Partition function of an Ising spin glass on a bipyramid over a 5-gon

Spins σ = ±1 on sites a to g have H = −ΣJσσ′ over 15 bonds.
J = 1: bc, dg, ef, eg, fg
J = −1: ac, ae, cg, de
J = 3: ad, bg
J = −3: ab, af, bf, cd
Bound ln Z at kT = 3.

Bounds are rounded outwards (lower ones down, upper ones up), and the gaps between them come from the printed numbers.

As a trial state, keep only the tree ad, ae, af, bg, cd, eg. Correlations multiply along it, with t₁ = tanh(1/3) = 0.3215 and t₃ = tanh(1) = 0.7616, so the other bonds' J⟨σσ⟩ are: ab via eg, 3t₁²t₃; ac via d, t₃²; bc via gead, t₁²t₃³; bf via gea, −3t₁²t₃²; cg via dae, −t₁²t₃²; de via a, t₁t₃; dg via ae, −t₁²t₃; ef via a, t₁t₃; fg via ae, t₁²t₃. Gibbs–Bogoliubov adds (2t₁t₃ + t₃² + 3t₁²t₃ − 4t₁²t₃² + t₁²t₃³)/T to 7 ln 2 + 4 ln cosh(1) + 2 ln cosh(1/3), so ln Z ≥ 7.066. Retuning the tree's correlations gives 7.233, with ae moving most, to −0.73.

If a random tree contains each bond with probability ρ, then H is the mean of tree models with couplings J/ρ, and convexity bounds ln Z from above. With the three trees
ab, ac, bf, cd, cg, eg
ad, ae, bg, cd, dg, ef
ad, af, bc, bf, de, fg
equally likely, ln Z ≤ 7 ln 2 + ln cosh(3) + 3 ln cosh(1) + 2 ln cosh(3/2) ≤ 10.174. Weighting all spanning trees by Π|J| makes ρ = |J| times the effective resistance: it runs from about 0.25 on fg to about 0.63 on cd. The unrounded values give 10.070.

Any n sites can hold Σρ ≤ n − 1, and within that limit the best ρ evens out |J|/ρ. Taking the densest part each time, and then contracting it, gives the bonds among a, b, c, d, f, g, with Σ|J| = 23 for five tree bonds; then ae, de, ef, eg, with Σ|J| = 4 for one tree bond. So ln Z ≤ 7 ln 2 + 5 ln cosh(23/15) + ln cosh(4/3) ≤ 9.988, whatever the signs.

Splitting Z by the relative signs of some spins merges them into one, which feels the sum of their fields. Each line bounds one branch's ln Z with its own best ρ, after any constant ΣJσσ′/T among the merged spins.
b = f: field −6a + c + e + 4g; −1 + 6 ln 2 + ln cosh(2) + 3 ln cosh(14/9) + ln cosh(4/3) ≤ 7.9093
b = −f: field c − e + 2g; 1 + 6 ln 2 + 2 ln cosh(7/6) + 3 ln cosh(1) ≤ 7.5924
b = f = g: field −6a + d + 2e; 1/3 + 5 ln 2 + ln cosh(2) + 3 ln cosh(4/3) ≤ 7.247
b = f = −g: field −6a + 2c − d; −7/3 + 5 ln 2 + ln cosh(2) + 2 ln cosh(5/3) + ln cosh(2/3) ≤ 4.683
b = −f = g: field d; 5/3 + 5 ln 2 + 2 ln cosh(7/6) + ln cosh(2/3) + ln cosh(1/3) ≤ 6.527
b = −f = −g: field 2c − d − 2e; 1/3 + 5 ln 2 + 4 ln cosh(7/6) ≤ 6.064
b = f = g = d: field −3a − 3c + e; 2/3 + 4 ln 2 + 2 ln cosh(7/6) + ln cosh(2/3) ≤ 4.779
b = f = g = −d: field −9a + 3c + 3e; 4 ln 2 + ln cosh(3) + 2 ln cosh(4/3) ≤ 6.497
b = f = −g = d: field −3a − c − e; −8/3 + 4 ln 2 + ln cosh(1) + 2 ln cosh(2/3) ≤ 0.955
b = f = −g = −d: field −9a + 5c + e; −2 + 4 ln 2 + ln cosh(3) + ln cosh(2) + ln cosh(2/3) ≤ 4.615
b = −f = g = d: field 3a − 3c − e; 2 + 4 ln 2 + 2 ln cosh(7/6) + ln cosh(2/3) ≤ 6.113
b = −f = g = −d: field −3a + 3c + e; 4/3 + 4 ln 2 + 2 ln cosh(7/6) + ln cosh(2/3) ≤ 5.446
b = −f = −g = d: field 3a − c − 3e; 4 ln 2 + 2 ln cosh(7/6) + ln cosh(2/3) ≤ 4.113
b = −f = −g = −d: field −3a + 5c − e; 2/3 + 4 ln 2 + ln cosh(5/3) + ln cosh(4/3) + ln cosh(2/3) ≤ 5.363
The table sums Z over the branches, giving each its own retuned tree for the lower bound. The spins are picked greedily for the upper bound, in an untimed search. Gaps are relative to ln Z − 7 ln 2, which by enumeration is 2.598.
spins merged | ln Z ≥ | ln Z ≤ | gap | time
bf | 7.395 | 8.457 | 41% | 0.07 s
bfg | 7.421 | 7.873 | 17% | 0.1 s
bfgd | 7.440 | 7.520 | 3.1% | 0.2 s

Of ten rings of 3 bonds, abf, bcg, bfg and deg are frustrated; of 20 rings of 4 bonds, 12 are frustrated. Enumeration gives the levels −17 (×2), −15 (×2), −13 (×2), −11 (×8), … and ln Z = 7.450. Bethe's choice ρ = 1 gives 7.946, which the bounds already show to be too high. At other temperatures, without branching, ln Z is bounded as follows.
T | tree ≥ | exact | reweighted ≤
12 | 5.00 | 5.06 | 5.27
6 | 5.47 | 5.62 | 6.41
3/2 | 12.31 | 12.39 | 18.71
3/4 | 23.42 | 23.43 | 36.70